One- and two-photon Jaynes–Cummings model: lowest level of a sector

A doublet (σz = ±1, σ₊ = σ₋† = |↑⟩⟨↓|) couples to an untruncated oscillator a. In units of a's quantum,
H = a†a + 1.5σz + 0.1(a²σ₊ + a†²σ₋) + 0.2(aσ₊ + a†σ₋).
Enclose the lowest energy E among the states that H connects to |1,↓⟩ (one quantum).

Bounds and percentage ranges, which may include a small safety margin, are rounded outwards (lower ends down, upper ends up). Gaps, misses and percentage errors come from the printed numbers.

a²σ₊ annihilates |1,↓⟩, and aσ₊ and a†²σ₋ alternately generate |1,↓⟩, |0,↑⟩, |2,↓⟩, |1,↑⟩, |3,↓⟩, …. In this chain d(n) = ⟨n|H|n⟩ and β(n) = ⟨n−1|H|n⟩², counting sites from 0.
|j+1,↓⟩: d(2j) = (j+1) − 1.5 = j − 0.5, β(2j) = 0.01j(j+1).
|j,↑⟩: d(2j+1) = j + 1.5, β(2j+1) = 0.04(j+1).
Thus d = −0.5, 1.5, 0.5, 2.5, 1.5, 3.5, 2.5, 4.5, … and β = 0, 0.04, 0.02, 0.08, 0.06, 0.12, 0.12, 0.16, ….

For any weight q > 0, a link can lower the energy by at most qψ(n)² + (β/q)ψ(n−1)², by a completed square. So H ≥ diag R, with R(n) = d(n) − q(n) − β(n+1)/q(n+1) and q(0) = 0. The weights q(2j) = 0.1(j+1) and q(2j+1) = 0.8(j+1) give, for n ≥ 1,
R(2j) = j − 0.5 − 0.1(j+1) − 0.05 = 0.9j − 0.65,
R(2j+1) = j + 1.5 − 0.8(j+1) − 0.1(j+1) = 0.1j + 0.6.
So R = −0.55, 0.6, 0.25, 0.7, 1.15, … and E ≥ R(0) = −0.55.

Now keep sites 0 to 3 exact. For the tail, q(2j) = 0.4(j+1) and q(2j+1) = 0.8(j+1) give, for n ≥ 1,
R(2j) = j − 0.5 − 0.4(j+1) − 0.05 = 0.6j − 0.95,
R(2j+1) = j + 1.5 − 0.8(j+1) − 0.025(j+1) = 0.175j + 0.675.
Beyond site 3, R(n) ≥ R(4) = 0.25 ≥ x = −0.5202, so there the pivots of H − x, eliminated inwards by p(n) = d(n) − x − β(n+1)/p(n+1), are at least q(n). From q(4) = 1.2, rounding down:
p(3): 3.0202 − 0.06/1.2 → 2.9702
p(2): 1.0202 − 0.08/2.9702 → 0.9932
p(1): 2.0202 − 0.02/0.9932 → 2
p(0): 0.0202 − 0.04/2 → 0.0002
All are positive, so E ≥ −0.5202. The state ψ = (50, −5, 1) has Σψ² = 2526 and Σdψ² = −1250 + 37.5 + 0.5 = −1212, and the links subtract 2(250√0.04 + 5√0.02) ≥ 101.41, so ⟨H⟩ ≤ (−1212 − 101.41)/2526 ≤ −0.5199.

The coupling lowers the level by S = d(0) − E ≈ 0.0200. Each row is a separate certificate, whose pivots keep more digits than the worked ones.
last site kept | lower (pivots) | upper (chain cut there) | gap/S | time
1 | −0.52005 | −0.51980 | 0.013 | 4 ms
2 | −0.520007 | −0.519996 | 5.5e-4 | 3 ms
3 | −0.520001383 | −0.520001293 | 4.5e-6 | 3 ms

The bound −0.55 misses by 150% of S, of which 38% is ⟨R⟩ − R(0) and 62% the dropped squares. Uncertified, ⟨a†a⟩ ≈ 0.990 and ⟨σz⟩ ≈ −0.980.

Second-order perturbation theory about site 0 gives −0.5 − 0.04/2 ≈ −0.5200000, which is too high by 0.0064% to 0.0070% of S. Fourth order adds (0.04/2²)(0.04/2 − 0.02/1) ≈ 0, and the sum, −0.5200000, is too high by 0.0064% to 0.0070% of S.

With the couplings scaled by λ, new round weights, and the miss and S taken from each row's upper bound:
λ | bound from the least R | E | its miss/S
0.25 | −0.50313 | [−0.50126, −0.50124] | 152%
0.5 | −0.51250 | [−0.50501, −0.50500] | 150%
1.5 | −0.6000 | [−0.5451, −0.5450] | 122%
2 | −0.7000 | [−0.5801, −0.5800] | 150%
3 | −0.950 | [−0.682, −0.681] | 149%